Proving Temple's hypothesis for ¹A₁, ³A₁ and ³E in BeH₃⁵⁺ (regular tetrahedron, R = 2.5 bohr)

Two electrons move in the continuum around fixed nuclei: Be, H(1), H(2) and H(3) form a regular tetrahedron of edge R, where R = 2.5. In atomic units Ĥ = h₁ + h₂ + 1/r₁₂, with h = −∇²/2 − 4/r_Be − 1/r_H(1) − 1/r_H(2) − 1/r_H(3). Energies omit the nuclear repulsion, 3·1/2.5 + 3·4/2.5 = 6. The point group is C3v, with Be at (0, 0, 0.87), H(1) at (1.44, 0, −1.17), H(2) at (−0.72, 1.25, −1.17) and H(3) at (−0.72, −1.25, −1.17). In each of the sectors ¹A₁ (totally symmetric), ³A₁ and ³E (transforming like x), the levels are E₀ ≤ E₁ ≤ …, with each multiplet counted once. How much repulsion must a bound on E₁ keep for Temple's inequality to bound E₀?

Bounds are rounded outwards (lower ones and ρ down, upper ones up). Gaps and widths come from the printed numbers, and the gaps are rounded up.

For a normalized ψ of K symmetrized correlated Gaussians, λ = ⟨Ĥ⟩ is an upper bound and r = (Ĥ − λ)ψ is the residual. If λ < ρ ≤ E₁, then (Ĥ − E₀)(Ĥ − ρ) ≥ 0, which gives Temple's E₀ ≥ λ − ‖r‖²/(ρ − λ). Even with half its kinetic energy, h is certified to stay above −19.7. So with T the electrons' kinetic energy and any s > 0, Ĥ + c ≥ (T + s)/2 for c = 39.4 + s/2. Dividing the product by Ĥ + c discounts the residual's short wavelengths, and gives the weighted bound E₀ ≥ λ − μ(ρ + c)/(ρ − λ) for a certified μ ≥ 2⟨r|(T + s)⁻¹|r⟩. Both norms are rounded up far enough to cover the rounding of λ.

The states of h below −1.17 are counted by the eigenvalues above 1 of its Birman–Schwinger kernel. Expanding that in 2024 Sturmians, with a bound on the rest, shows that eigenvalue number 28 is at most 0.964, so there are only 27: 10×a₁ + 8×e + a₂. Gaussian orbitals |i⟩ approximate those, and 2×e + 3×a₁ more, marked °, allow for correlation. Bounds on their residuals prove h ≥ Σ eᵢ|i⟩⟨i| − 1.17(1 − P), where P projects on all 34. These are the main ones used below, with their radius about the centre of charge, their mean inverse distance from each kind of centre (which shows where they sit) and their e:

orbital | √⟨r²⟩ | ⟨1/r_Be⟩ | ⟨1/r_H(1)⟩ | e
1a₁ | 0.970 | 4.00 | 0.40 | −9.203
2a₁ | 1.30 | 0.86 | 0.59 | −3.625
1e | 1.52 | 0.95 | 0.44 | −3.225
3a₁ | 1.97 | 1.04 | 0.33 | −2.961
4a₁ | 1.9 | 0.69 | 0.62 | −2.616
2e | 2.0 | 0.55 | 0.66 | −2.522
3e | 2.3 | 0.49 | 0.43 | −2.009
5a₁ | 2.5 | 0.50 | 0.43 | −1.995
5e | 2.6 | 0.47 | 0.43 | −1.592
7a₁ | 3.5 | 0.50 | 0.25 | −1.576
7e | 3.7 | 0.35 | 0.34 | −1.369
11a₁° | 1.8 | 2.01 | 0.43 | −0.569
12a₁° | 2.1 | 0.66 | 0.99 | −0.526
10e° | 2.1 | 1.57 | 0.52 | −0.282
13a₁° | 1.8 | 3.67 | 0.40 | −0.187

Without repulsion a configuration has its bare energy, the sum of its e. A state with an electron outside P is only known to lie above −9.203 − 1.17 = −10.373, a ceiling on every bound from these orbitals. Bazley's projection restores part of the repulsion: by Cauchy–Schwarz, 1/r₁₂ is at least the operator that is (Q r₁₂ Q)⁻¹ on a set Q of configurations and 0 elsewhere, so that replacement lowers every level. A bound is set either by an eigenvalue of the matrix inside Q or by something left outside. Q starts from the lowest two configurations. Each later step adds the lowest one outside if that holds the bound down, and otherwise the one that gains most at that step. The first few give a certificate: with their bare energies D on a diagonal and a rounded matrix M ≥ Q r₁₂ Q, completing squares in D + M⁻¹ − x leaves as many negative ones as there are eigenvalues below x. That is done with the exact M⁻¹ and shown rounded, without terms under 0.0005, and rounding M and x can leave it a little below the table's row for the same configurations. The conclusions use each table's last row, and not these short certificates. Each table also shows how far below λ the two bounds on E₀ fall with that ρ, rounded up.

¹A₁ has 13·14/2 (a₁⊗a₁) + 10·11/2 (e⊗e) + 1·2/2 (a₂⊗a₂) = 147 configurations. With K = 128 (61 s), λ = −16.05973204, ‖r‖² = 1.02, s = 10, c = 44.4 and μ = 1.06×10⁻⁶.

added to Q | its bare energy | ρ set by | ρ | ρ − λ | Temple gap | weighted gap
nothing |  | 1a₁ 2a₁ | −12.828 | 3.23173204 | 0.316 | 0.00001036
(1a₁)² | −9.203 − 9.203 = −18.406 | 1a₁ 2a₁ | −12.828 | 3.23173204 | 0.316 | 0.00001036
1a₁ 2a₁ | −9.203 − 3.625 = −12.828 | Q's matrix | −12.195 | 3.86473204 | 0.264 | 0.00000884
1a₁ 4a₁ | −9.203 − 2.616 = −11.819 | Q's matrix | −12.166 | 3.89373204 | 0.262 | 0.00000878
1a₁ 11a₁° | −9.203 − 0.569 = −9.772 | 1a₁ 3a₁ | −12.164 | 3.89573204 | 0.262 | 0.00000878
1a₁ 3a₁ | −9.203 − 2.961 = −12.164 | Q's matrix | −12.161 | 3.89873204 | 0.262 | 0.00000877
1a₁ 13a₁° | −9.203 − 0.187 = −9.390 | Q's matrix | −12.156 | 3.90373204 | 0.262 | 0.00000876
all 147 |  | Q's matrix | −12.126 | 3.93373204 | 0.260 | 0.00000870

Dropping the repulsion already gives ρ > λ. For the first three, with x = −12.168:

rows of M | rows of M⁻¹, to four decimals | diagonal of D + M⁻¹ − x
0.548  −0.098  −0.071 | 1.8637  0.1479  0.0961 | −4.3743
−0.098  1.604  −0.569 | 0.1479  0.6965  0.1805 | 0.0365
−0.071  −0.569  2.254 | 0.0961  0.1805  0.4922 | 0.8412

The quadratic form is about −4.374(v₁ − 0.034v₂ − 0.022v₃)² + 0.843(v₃ + 0.218v₂)² + 0.0015v₂². Outside Q nothing is below 1a₁ 3a₁ at −12.164, so E₁ ≥ −12.168, against the table's −12.166.

³A₁ has 13·12/2 (a₁⊗a₁) + 10·9/2 (e⊗e) = 123 configurations. With K = 128 (57 s), λ = −12.159182, ‖r‖² = 1.28, s = 10, c = 44.4 and μ = 1.45×10⁻⁵.

added to Q | its bare energy | ρ set by | ρ | ρ − λ | Temple gap | weighted gap
nothing |  | 1a₁ 3a₁ | −12.164 | −0.004818 | no bound | no bound
1a₁ 2a₁ | −9.203 − 3.625 = −12.828 | 1a₁ 3a₁ | −12.164 | −0.004818 | no bound | no bound
1a₁ 3a₁ | −9.203 − 2.961 = −12.164 | 1a₁ 4a₁ | −11.819 | 0.340182 | 3.77 | 0.001389
1a₁ 4a₁ | −9.203 − 2.616 = −11.819 | Q's matrix | −11.453 | 0.706182 | 1.82 | 0.000677
1a₁ 7a₁ | −9.203 − 1.576 = −10.779 | Q's matrix | −11.436 | 0.723182 | 1.77 | 0.000661
1a₁ 13a₁° | −9.203 − 0.187 = −9.390 | Q's matrix | −11.418 | 0.741182 | 1.73 | 0.000646
1a₁ 12a₁° | −9.203 − 0.526 = −9.729 | Q's matrix | −11.416 | 0.743182 | 1.73 | 0.000644
all 123 |  | Q's matrix | −11.392 | 0.767182 | 1.67 | 0.000624

In this order it takes two configurations to lift ρ above λ. For the first three, with x = −11.454:

rows of M | rows of M⁻¹, to four decimals | diagonal of D + M⁻¹ − x
1.639  −0.112  −0.540 | 0.6661  0.0555  0.1585 | −0.7079
−0.112  1.410  −0.023 | 0.0555  0.7140  0.0204 | 0.0040
−0.540  −0.023  2.278 | 0.1585  0.0204  0.4768 | 0.1118

The quadratic form is about −0.708(v₁ − 0.078v₂ − 0.224v₃)² + 0.147(v₃ + 0.223v₂)² + 0.0010v₂². Outside Q nothing is below 1a₁ 5a₁ at −11.198, so E₁ ≥ −11.454, against the table's −11.453.

³E has 13·10 (a₁⊗e) + 10·9/2 (e⊗e) + 10·1 (e⊗a₂) = 185 configurations. With K = 128 (51 s), λ = −11.66719, ‖r‖² = 1.32, s = 10, c = 44.4 and μ = 3.22×10⁻⁵.

added to Q | its bare energy | ρ set by | ρ | ρ − λ | Temple gap | weighted gap
nothing |  | 1a₁ 2e | −11.725 | −0.05781 | no bound | no bound
1a₁ 1e | −9.203 − 3.225 = −12.428 | Q's matrix | −11.724 | −0.05681 | no bound | no bound
1a₁ 2e | −9.203 − 2.522 = −11.725 | Q's matrix | −11.241 | 0.42619 | 3.10 | 0.00251
1a₁ 5e | −9.203 − 1.592 = −10.795 | Q's matrix | −11.232 | 0.43519 | 3.04 | 0.00246
1a₁ 10e° | −9.203 − 0.282 = −9.485 | Q's matrix | −11.224 | 0.44319 | 2.98 | 0.00242
1a₁ 7e | −9.203 − 1.369 = −10.572 | 1a₁ 3e | −11.212 | 0.45519 | 2.90 | 0.00235
1a₁ 3e | −9.203 − 2.009 = −11.212 | Q's matrix | −11.212 | 0.45519 | 2.90 | 0.00235
all 185 |  | Q's matrix | −11.192 | 0.47519 | 2.78 | 0.00226

In this order it takes two configurations to lift ρ above λ. For the first three, with x = −11.233:

rows of M | rows of M⁻¹, to four decimals | diagonal of D + M⁻¹ − x
1.421  −0.405  −0.040 | 0.7428  0.1338  0.0323 | −0.4522
−0.405  2.349  −0.416 | 0.1338  0.4620  0.0747 | −0.0300
−0.040  −0.416  2.646 | 0.0323  0.0747  0.3902 | 0.8282

The quadratic form is about 0.828(v₃ + 0.039v₁ + 0.090v₂)² − 0.453(v₁ − 0.289v₂)² + 0.0010v₂². Outside Q nothing is below 1a₁ 3e at −11.212, so E₁ ≥ −11.233, against the table's −11.232.

Below, E₀ is enclosed by λ and the smallest gap. Separate Ritz calculations bound E₁ from above. The width of E₀'s enclosure is given relative to the ionization energy (the ion's ground energy, from a separate trial function, less this level's upper bound: −9.201 + 16.059 = 6.858 for ¹A₁, −9.201 + 12.159 = 2.958 for ³A₁, −9.201 + 11.667 = 2.466 for ³E).

sector | leading configurations of E₀ → E₁ (uncertified) | E₀ | width | E₁ | E₁ − E₀
¹A₁ | (1a₁)² (98%) → 1a₁ 2a₁ (89%) | [−16.05974074, −16.05973204] | 0.00013% | [−12.126, −12.103] | [3.933, 3.957]
³A₁ | 1a₁ 2a₁ (94%) → 1a₁ 3a₁ (87%) | [−12.159806, −12.159182] | 0.021% | [−11.392, −11.369] | [0.767, 0.791]
³E | 1a₁ 1e (85%) → 1a₁ 2e (84%) | [−11.66945, −11.66719] | 0.092% | [−11.192, −11.167] | [0.475, 0.503]

The second Ritz value of ψ's Gaussians, −12.009 in ¹A₁ and −11.342 in ³A₁, is above E₁ and would be a false ρ. The lowest triplet is ³A₁, as the same methods give ³E ≥ −11.66945 and at least −10.373 in every other sector.